Barta bounds for the 8hδ level of NaF¹⁹⁺ at R = 3

An electron in ℝ³ has H = −½Δ − 11/r_A − 9/r_B in atomic units, with A and B fixed 3 apart. With ξ = (r_A+r_B)/3 and η = (r_B−r_A)/3, 8hδ is ρ²e^(2iφ)f(ξ)g(η), in cylindrical ρ and φ, where f has 2 nodes and g has 3 nodes. We enclose its energy E without any integral.

Bounds are rounded outwards (lower ones down, upper ones up). Gaps come from the printed bounds.

For E = −(2/9)p², 2r_Ar_B(H−E) acts on fg as the sum of
X = −(ξ²−1)∂² − 6ξ∂ + p²(ξ²−1) − 60ξ and Y = −(1−η²)∂² + 6η∂ + p²(1−η²) − 6η.
X's third eigenvalue α and Y's fourth β grow with p and cancel at 8hδ, so α + β ≥ 0 at some p proves E ≥ −(2/9)p². Barta's inequality, applied between the nodes, keeps them within the ranges of Xf/f and Yg/g for trial functions with the right numbers of nodes. These ratios have poles unless Xf and Yg vanish at the nodes.

From below, take p = 3.795, t = (ξ−1)/(ξ+1) in [0,1), and f = (ξ+1)^(4.906) e^(−3.795ξ)h(t). Then Xf/f has the term (7.59×7.906 − 60)ξ ≥ 0.00654, and the rest is −51.9545 − 33.8808t − [t(1−t)²h″ + (3 − 7.368t − 10.812t²)h′]/h. Put h = (t−0.2008)(t−0.3995)exp(∫v dt) with v ≈ 0.8492 − 0.2223t, which makes Xf vanish at 0.2008 and 0.3995. That makes the rest
−32.0526 − 1.6135t + 4.0111t² − 2.8174t³ + 0.4763t⁴ − 0.0494t⁵,
whose turning and end values are −32.0526 at t = 0, −32.2489 at 0.28, −32.0263 at 0.90 and −32.0455 at 1. Adding the ξ term's 0.00654, α ≥ −32.243.
Put g = (η+0.558)(η−0.115)(η−0.68)exp(∫v dη) with v = ℓ + (η+0.558)(η−0.115)(η−0.68)(−0.075), where ℓ ≈ 0.5078 + 1.1050η − 0.0913η² has the least degree that makes Yg vanish at −0.558, 0.115 and 0.68. Then Yg/g = 14.4020 − 6η − 14.4020η² − (1−η²)(1.3870 + 0.9956η + 0.9832η² − 0.2422η³ − 0.1645η⁴ + 0.0110η⁵ + 0.0056η⁶) + 6η(0.5045 + 1.1324η − 0.0735η² − 0.075η³) − (−19.3123 − 3.9035η − 7.0917η² + 0.4768η³ + 0.45η⁴), the last bracket coming from differentiating the factor (η+0.558)(η−0.115)(η−0.68). That is
32.3274 − 0.0650η − 0.1120η² + 0.3198η³ + 0.2477η⁴ − 0.2533η⁵ − 0.1701η⁶ + 0.0110η⁷ + 0.0056η⁸,
whose turning and end values are 32.2860 at η = −1, 32.2806 at −0.88, 32.3339 at −0.18, 32.3066 at 0.36, 32.3456 at 0.84 and 32.3112 at 1. So β ≥ 32.280, α + β ≥ 0.037, and E ≥ −(2/9)(3.795)² ≥ −3.2005. Here and below, coefficients are shown rounded, but each step and value uses the exact ones.

From above, take p = 3.789, and f = (ξ+1)^(4.9176) e^(−3.789ξ)h(t). Then Xf/f has the term (7.578×7.9176 − 60)ξ ≤ −0.0004272, and the rest is −52.0184 − 34.0180t − [t(1−t)²h″ + (3 − 7.3208t − 10.8352t²)h′]/h. Put h = (t−0.20173)(t−0.40038)exp(∫v dt) with v ≈ 0.8905 − 0.3269t, which makes Xf vanish at 0.20173 and 0.40038. That makes the rest
−32.3256 − 0.6107t + 2.9869t² − 3.9715t³ + 0.7958t⁴ − 0.1068t⁵,
whose turning and end values are −32.3256 at t = 0, −32.3632 at 0.14, −32.3260 at 0.43 and −33.2319 at 1. Adding the ξ term's −0.0004272, α ≤ −32.326.
Put g = (η+0.5584)(η−0.1144)(η−0.6796)exp(∫v dη) with v = ℓ + (η+0.5584)(η−0.1144)(η−0.6796)(−0.0811), where ℓ ≈ 0.5057 + 1.1034η − 0.0954η² has the least degree that makes Yg vanish at −0.5584, 0.1144 and 0.6796. Then Yg/g = 14.3565 − 6η − 14.3565η² − (1−η²)(1.3852 + 0.9855η + 0.9639η² − 0.2543η³ − 0.1780η⁴ + 0.0124η⁵ + 0.0066η⁶) + 6η(0.5022 + 1.1330η − 0.0763η² − 0.0811η³) − (−19.3129 − 3.9001η − 7.1212η² + 0.4958η³ + 0.4866η⁴)
= 32.2842 − 0.0722η − 0.0157η² + 0.2864η³ + 0.1686η⁴ − 0.2667η⁵ − 0.1845η⁶ + 0.0124η⁷ + 0.0066η⁸,
whose turning and end values are 32.2992 at η = −1, 32.2915 at −0.75, 32.2988 at −0.35, 32.2694 at 0.30, 32.3016 at 0.76 and 32.2190 at 1. So β ≤ 32.302, α + β ≤ −0.024, and E ≤ −(2/9)(3.789)² ≤ −3.1903.

At p = 3.795, α's floor −32.243 becomes −35.86 with the node 0.2008 at 0.1908, −88.20 with the node 0.2008 at 0.2108, −100.90 with the node 0.3995 at 0.3895 and −35.90 with the node 0.3995 at 0.4095. At p = 3.795, β's floor 32.280 becomes 29.09 with the node −0.558 at −0.608, 22.21 with the node −0.558 at −0.508, 26.14 with the node 0.115 at 0.065, 27.38 with the node 0.115 at 0.165, 17.06 with the node 0.68 at 0.63, 26.58 with the node 0.68 at 0.73 and 32.16 without the coefficient −0.075. Without (ξ+1)^(4.906), Xf/f would fall like −37.23ξ and give no bound.

Tuning p, the nodes and the polynomials in the two exponents, of the listed degrees in t and η, gives these bounds on E. It starts from a fit to the finite-difference results below. The slack is how far the floors lie under α and β at the true p.
degrees | lower | upper | gap/(−E) | slack under α, β | time
2, 3 | −3.202 | −3.184 | 0.56% | 0.05, 0.1 | 90 ms
2, 4 | −3.1968 | −3.1916 | 0.16% | 0.05, 0.02 | 0.1 s
3, 5 | −3.19373 | −3.19295 | 0.024% | 0.001, 0.006 | 0.1 s
3, 6 | −3.19349 | −3.19306 | 0.013% | 0.001, 0.0007 | 0.1 s
4, 7 | −3.193415 | −3.193383 | 0.0010% | 0.0002, 7×10⁻⁵ | 0.2 s
5, 9 | −3.1933994 | −3.1933970 | 7.5×10⁻⁵% | 6×10⁻⁶, 3×10⁻⁶ | 0.3 s

Finite differences, uncertified, give E ≈ −3.19340 and α = −β ≈ −32.30, with f vanishing at t ≈ 0.201 and 0.400 and g vanishing at η ≈ −0.558, 0.115 and 0.680.